Two atoms in a one-dimensional trap with a point barrier

Atoms A and B of masses 1 and 1 move on a continuous line, each in a harmonic trap with ħ = ω = 1, at whose centre sits a fixed point barrier C. Pairs repel by gδ(x − x′), with g(AB) = 1, g(AC) = 5 and g(BC) = 1. E is the lowest level of even parity.

Bounds are rounded outwards (lower ones down, upper ones up); a tiny safety margin can shift even round values. Gaps come from the printed numbers.

In mass-scaled coordinates this is a plane oscillator, where a pair of reduced mass μ makes a δ line of strength γ = g√μ: 1√(1/2) = 0.70711 for AB, 5√1 = 5.0000 for AC and 1√1 = 1.0000 for BC. Each ordering fills a wedge of angle φ, with cos²φ = (1/2) × 1/1² = 1/2 (45.00°) for BAC, cos²φ = (1/2) × 1/1² = 1/2 (45.00°) for ABC and φ = 90° for ACB. Free levels are 1, 3, 3, 3, 5, 5, 5, 5, …, and hard cores on all three pairs give 1 + 180°/90.00° in ACB, so 1 ≤ E ≤ 3.

In the free state with (0, 0) quanta along and across AB, √π V = 0.70711 + 5.0000 + 1.0000 ≈ 6.707, so first order estimates 1 + 6.707/√π = 4.784, beyond even the hard-core value.

Weinstein weakens each line by letting it act on only n Hermite modes. With G their free resolvent, each negative eigenvalue of 1/γ + G(ε) is a level lifted above ε. Take ε = 2.15 and the mode exp(−x²/2), which leaves 1.65 for the motion across. On one line G = Γ(−0.575)/2Γ(−0.075) = 0.1296. Between lines √π G = Σⱼ C(2j, j) 4⁻ʲ cos²ʲφ/(2j + 1 − ε):
AB and AC: −1/1.15 + (1/4)/0.85 + (3/32)/2.85 + (5/128)/4.85 + (35/2048)/6.85 + …, so the whole series gives G = −0.2994
AB and BC: −1/1.15 + (1/4)/0.85 + (3/32)/2.85 + (5/128)/4.85 + (35/2048)/6.85 + …, so G = −0.2994
AC and BC: −1/1.15, so G = −0.4906.
On AB, AC and BC, 1/γ + G = [[1.4142 + 0.1296, −0.2994, −0.2994], [−0.2994, 0.2000 + 0.1296, −0.4906], [−0.2994, −0.4906, 1.0000 + 0.1296]], with eigenvalues −0.0070, 1.31 and 1.70. Of one free level under 2.15, none can stay, so E ≥ 2.15. At 2.2, [[1.587, −0.268, −0.268], [−0.268, 0.373, −0.470], [−0.268, −0.470, 1.173]] lifts zero of one, too few.

Rayleigh–Ritz with polynomials in each wedge's polar coordinates gives upper bounds. Gaps are relative to the shift from 1, about 1.36.
n | trial functions | lower | upper | gap | time
1 | 7 | 2.15 | 2.40 | 18% | 0.11 s
2 | 19 | 2.337 | 2.362 | 1.8% | 0.14 s
4 | 61 | 2.3559 | 2.3603 | 0.32% | 0.17 s
8 | 127 | 2.3591 | 2.3603 | 0.088% | 0.25 s
16 | 271 | 2.35989 | 2.36024 | 0.026% | 0.52 s
32 | 433 | 2.36012 | 2.36024 | 0.0088% | 1.3 s
So 2.36012 ≤ E ≤ 2.36024. Eight modes give 2.187 without AB (whose trial ⟨V⟩ is 0.101), 1.643 without AC (whose trial ⟨V⟩ is 0.149) and 1.967 without BC (whose trial ⟨V⟩ is 0.255).

The same methods enclose the other low levels of this symmetry.
level | free | bounds (lower at n = 8) | all cores hard
second | 3 | [3.288130, 3.288193] | 1 + 180°/45.00° ≈ 5.000 in BAC
third | 3 | [4.098333, 4.098342] | 1 + 180°/45.00° ≈ 5.000 in ABC
fourth | 3 | [4.2484, 4.2516] | 3 + 180°/90.00° ≈ 5.000 in ACB
fifth | 5 | [5.000000, 5.000001] | 1 + 360°/90.00° ≈ 5.000 in ACB
sixth | 5 | [5.25201, 5.25215] | 3 + 180°/45.00° ≈ 7.000 in BAC

Scaling all couplings:
g(AB), g(AC), g(BC) | lower at n = 16 | upper
0.1, 0.5, 0.1 | 1.3228408 | 1.3228501
0.5, 2.5, 0.5 | 1.99643 | 1.99664
2, 10, 2 | 2.66042 | 2.66076
10, 50, 10 | 2.93323 | 2.93341